Closed-form bounds for a 16-site piece of the square lattice in the Hubbard model

The sites, with one orbital each, lie on a square grid:

 1   2   3   4   5
 6   7   8       9  10  11
        12  13  14  15  16

The 20 nearest-neighbour bonds are 1–2–3–4–5, 6–7–8, 9–10–11, 12–13–14–15–16, 1–6, 2–7, 3–8, 5–9, 8–12, 9–14, 10–15 and 11–16. The Hamiltonian is H = −t Σ hᵢⱼ + U Σ nᵢ↑nᵢ↓, where hᵢⱼ = Σσ (c†ᵢσ cⱼσ + h.c.) hops along a bond. Here t = 1 and U = 4, so energies are in units of t.

We bracket E₀, the lowest energy of this finite lattice model with 16 electrons, from the bond graph and its spectrum. Working figures are rounded, while bounds come from interval arithmetic.

Bounds are rounded outwards (lower ones down, upper ones up), and working figures to the nearest. Gaps and percentages come from the printed bounds, and a percentage after “at least” is rounded down.

The graph is bipartite, with the eight sites 1, 3, 5, 7, 10, 12, 14 and 16 on one sublattice and eight on the other, so by Lieb's theorem the ground state has spin 0. Its adjacency matrix A has no zero eigenvalues, and the eigenvalues are ±x, where y = x² solves y⁸ − 20y⁷ + 150y⁶ − 532y⁵ + 943y⁴ − 796y³ + 270y² − 32y + 1 = 0. So x = 2.6180, 2.4955, 1.6180, 1.4955, 1.2197, 0.6180, 0.3820 and 0.2197. Dropping the repulsion gives E₀ ≥ −2Σx ≥ −21.333.

Langer and Mattis's bound splits H − 16 by spin, into two copies of Tσ + Σsᵢ(nᵢσ − ½), where Tσ is one spin's hopping and sᵢ = 2nᵢ,−σ − 1 = ±1 is conserved. With s the diagonal matrix of those signs, each is at least −½tr√(A² + 1 − (As + sA)). Changing sign on one sublattice reverses only the last term, so by concavity it can be dropped:
E₀ ≥ 16 − tr√(A² + 1) ≈ 16 − 2(2.8025 + 2.6884 + 1.9021 + 1.7990 + 1.5772 + 1.1756 + 1.0705 + 1.0238) = −12.0782, and the certified bound is E₀ ≥ −12.079.

Counting closed walks avoids the eigenvalues. From tr A² = 40, Jensen's inequality gives E₀ ≥ 16 − 16√(5/2 + 1) ≥ −13.934. The graph has 20 bonds, 32 two-bond paths, 52 three-bond paths, eight three-armed stars, four 4-cycles, 12 tailed 4-cycles and two 6-cycles, so tr A⁴ = 2×20 + 4×32 + 8×4 = 200 and tr A⁶ = 2×20 + 12×32 + 6×52 + 12×8 + 48×4 + 12×12 + 12×2 = 1192. The Gauss rule with these moments of y = x² has nodes at the roots of 25y² − 173y + 120, 0.782 and 6.138, with weights 10.868 and 5.132. It can only overestimate √(y + 1), whose fourth derivative is negative, so E₀ ≥ −12.220, which recovers 92% of the 1.855 that Jensen lost.

For upper bounds, let the two spins fill the negative levels of −A with opposite staggered potentials ±Δ. At Δ = 1.5, with ω = √(x² + Δ²), each eigenvalue ±x contributes −x²/ω to the hopping energy and Δ/ω to the total staggered moment.

x | eigenvalues | ω | x²/ω | Δ/ω
2.6180 | 2 | 3.0173 | 2.2715 | 0.4971
2.4955 | 2 | 2.9116 | 2.1389 | 0.5152
1.6180 | 2 | 2.2063 | 1.1866 | 0.6799
1.4955 | 2 | 2.1181 | 1.0559 | 0.7082
1.2197 | 2 | 1.9333 | 0.7695 | 0.7759
0.6180 | 2 | 1.6223 | 0.2354 | 0.9246
0.3820 | 2 | 1.5479 | 0.0943 | 0.9691
0.2197 | 2 | 1.5160 | 0.0318 | 0.9894

The hopping energy is −15.5678, and the moment per site is m = 0.75743. Each site's double occupancy is (1 − mᵢ²)/4, and uneven moments only lower the total, so this spin-density wave's repulsion is at most 16(1 − m²) ≈ 6.8208, and E₀ ≤ −8.746. A self-consistent unrestricted determinant reaches −8.761, with |n↑ − n↓| = 0.80 (1, 6, 11, 16), 0.77 (4, 5, 12, 13), 0.75 (2, 7, 10, 15) and 0.71 (3, 8, 9, 14) on the sites in brackets.

The free determinant Φ can also be mixed with Σ(nᵢ↑ − ½)(nᵢ↓ − ½)Φ. Φ's bond orders pᵢⱼ = (sign A)ᵢⱼ are 0.632 (1–2), 0.534 (1–6), 0.642 (2–3), 0.118 (2–7), 0.504 (3–4), 0.375 (3–8) and 0.750 (4–5) up to symmetry. Before rounding, they have Σp⁴ = 2.591 over all pairs and Σp³ = 3.839 over bonds. By Wick's theorem the new state has norm² v = (16 + 2×2.591)/16 = 1.324, and lies (21.333 + 2×3.839)/(4v) = 5.478 above Φ. This two-state mixture has about −5.333 + 2.739 − √(2.739² + 16v), and gives E₀ ≤ −7.949.

A product of singlets puts the two-electron ground state on 1–6, 2–7, 3–8, 4–5, 9–14, 10–15, 11–16 and 12–13 (2 − √8 = −0.8284 each). The other 12 bonds average to zero, so E₀ ≤ −6.627.

With the unrestricted determinant, −12.079 ≤ E₀ ≤ −8.761, a gap of 38% of that state's binding energy from separate sites. A matrix-product state of bond dimension 200 reaches −10.183, so at least 42% of that gap is on the upper side. The ground state is also a trial state at any other U′, with energy E₀ + (U′ − 4)D, where D = Σ⟨nᵢ↑nᵢ↓⟩. Langer and Mattis's bound is −16.680 at U′ = 1.5 and −7.150 at U′ = 9.5, so (−7.150 + 10.183)/5.5 ≤ D ≤ (−10.183 + 16.680)/2.5. The mean double occupancy D/16 therefore lies between 0.034 and 0.163.